Is there a gap in a four-state chain with the moves 02 ↔ 10 ↔ 20 and 21 ↔ 30?

Each site of an infinite chain has the states |0⟩, |1⟩, |2⟩, |3⟩, and H = Σhᵢ, where hᵢ acts on 2 consecutive sites as P₁ + P₂ + (1/2)P₃, with orthogonal projectors on
P₁: 2|02⟩ − |10⟩ − |20⟩
P₂: |21⟩ + |30⟩
P₃: |31⟩
Bound Δ, the infimum of the positive spectrum over all finite defects and domain walls between zero-energy states.

All bounds are rounded outwards (lower ones down, upper ones up). The percentage width comes from the printed bounds, as does the percentage after “at least”, which is rounded down.

The moves conserve the count N(1) + N(2) + 2N(3). Up to period 3, the repeating patterns on which no term acts are 0, 1, 2, 3, 23, 223 and 233.

Upper bounds. H maps a finite defect in such patterns only to other shapes and positions of it, and any positive level among these is at least Δ (z is the Bloch phase per step, tried at ±1). A search of hundreds of defects for low levels gave these examples:
- …000 1 000… and …000 2 000… form a closed class, which travels in steps of 1. On it 6H = [[1,−2+z], [−2+z⁻¹,5−2z−2z⁻¹]]. At z = 1 there is 1 zero mode, and the next level is 1/3.
- …222 12 333…, …222 302 333…, …222 310 333… and …222 320 333… form a closed class, which stays in place. On it 6H = [[3,3,0,0], [3,7,−2,−2], [0,−2,4,1], [0,−2,1,1]]. Here there is 1 zero mode, and the next level is at most 0.2404, a root of 12x³ − 30x² + 19x − 3.
- …222 1212 333… belongs to a closed class of 10 shapes, which stays in place. Here there is 1 zero mode, and the next level is at most 0.08114.
- …000 21 222… reaches more than 1000 shapes. Keeping 3, 10, 40, 200, 1000 of them, always adding the narrowest neighbour (widths up to 3, 4, 6, 7, 9), and minimizing ⟨H²⟩/⟨H⟩, which ignores zero modes, gives Δ ≤ 0.184, 0.0645, 0.0441, 0.0409, 0.0402.

On 3 sites, h₁+h₂ splits the strings on which it acts into connected classes:
002 010 020 100 200: [[4,−2,−2,0,0], [−2,1,1,0,0], [−2,1,5,−2,−2], [0,0,−2,1,1], [0,0,−2,1,1]]/6, eigenvalues 0 (×3), 2/3, 4/3
021 030 101 201: [[7,3,−2,−2], [3,3,0,0], [−2,0,1,1], [−2,0,1,1]]/6, characteristic polynomial x²(3x² − 6x + 2), eigenvalues 0 (×2), (3 − √3)/3, (3 + √3)/3
022 102 110 120 202 210 220 300: [[4,−2,0,0,−2,0,0,0], [−2,5,−2,−2,1,0,0,0], [0,−2,1,1,0,0,0,0], [0,−2,1,1,0,0,0,0], [−2,1,0,0,5,−2,−2,0], [0,0,0,0,−2,4,1,3], [0,0,0,0,−2,1,1,0], [0,0,0,0,0,3,0,3]]/6, characteristic polynomial x⁴(108x⁴ − 432x³ + 615x² − 366x + 76), eigenvalues 0 (×4), 0.479, 0.815, 1.18, 1.52
023 103 203: [[4,−2,−2], [−2,1,1], [−2,1,1]]/6, eigenvalues 0 (×2), 1
031 (and 6 more with this spectrum): 1/2
121 130 (and 4 more with this spectrum): [[1,1], [1,1]]/2, eigenvalues 0, 1
212 302 310 320: [[3,3,0,0], [3,7,−2,−2], [0,−2,4,1], [0,−2,1,1]]/6, characteristic polynomial x(12x³ − 30x² + 19x − 3), eigenvalues 0, 0.240, 0.644, 1.62

Lower bounds. Let εₘ be the least nonzero level of m consecutive terms with open ends. Terms more than 1 apart commute, so their products are ≥ 0, and ‖h‖ ≤ 1. Squaring the block and adding its translates, as Knabe did, then gives Δ ≥ (mεₘ − 1)/(m − 1), which no length below makes positive. More flexibly, a semidefinite program makes Σᵢⱼhᵢhⱼ/(m − |i − j|) − γΣhᵢ/m + Y⊗1 − 1⊗Y ≥ 0 on the block, where Y acts on the excited states of m − 1 terms, within each class of strings that they connect. Over all translates Y cancels and only distant products are missing, so H² ≥ γH and Δ ≥ γ.
m | largest matrix | εₘ ≥ | in the class of | unknowns in Y | γ | seconds
2 | 8 | 0.2403 | 212 | 3 | fails (≈ −0.21) | 0.03
3 | 22 | 0.1187 | 0212 | 35 | fails (≈ −0.033) | 0.08
4 | 67 | 0.0811 | 21212 | 371 | 0.00562 | 1
5 | 232 | 0.0592 | 212122 | 4296 | 0.0175 | 32

What mattered at m = 4. Each version of that inequality is limited by a worst block state (uncertified), whose products at distance 0, 1, … add up to about the best γ, in units of its energy. With Y = 0 it has 16, 43, 34, 7% of its energy on successive terms, whereas Y forces equal shares.
version | % of its energy in the leading parts of h | products by distance | γ
Y = 0 | P₁: 56, P₂: 40, P₃: 4 | 0.980, −1.210, 0.024, ≈0 | none
no products beyond distance 1 | P₁: 46, P₂: 45, P₃: 9 | 0.957, −1.098 | none
full | P₁: 60, P₂: 32, P₃: 8 | 0.9582, −0.9965, 0.0398, 0.0041 | 0.00562

So 0.0175 ≤ Δ ≤ 0.0402, a width of 56% of the upper bound. The level ε₅ exceeds Δ by at least 47%.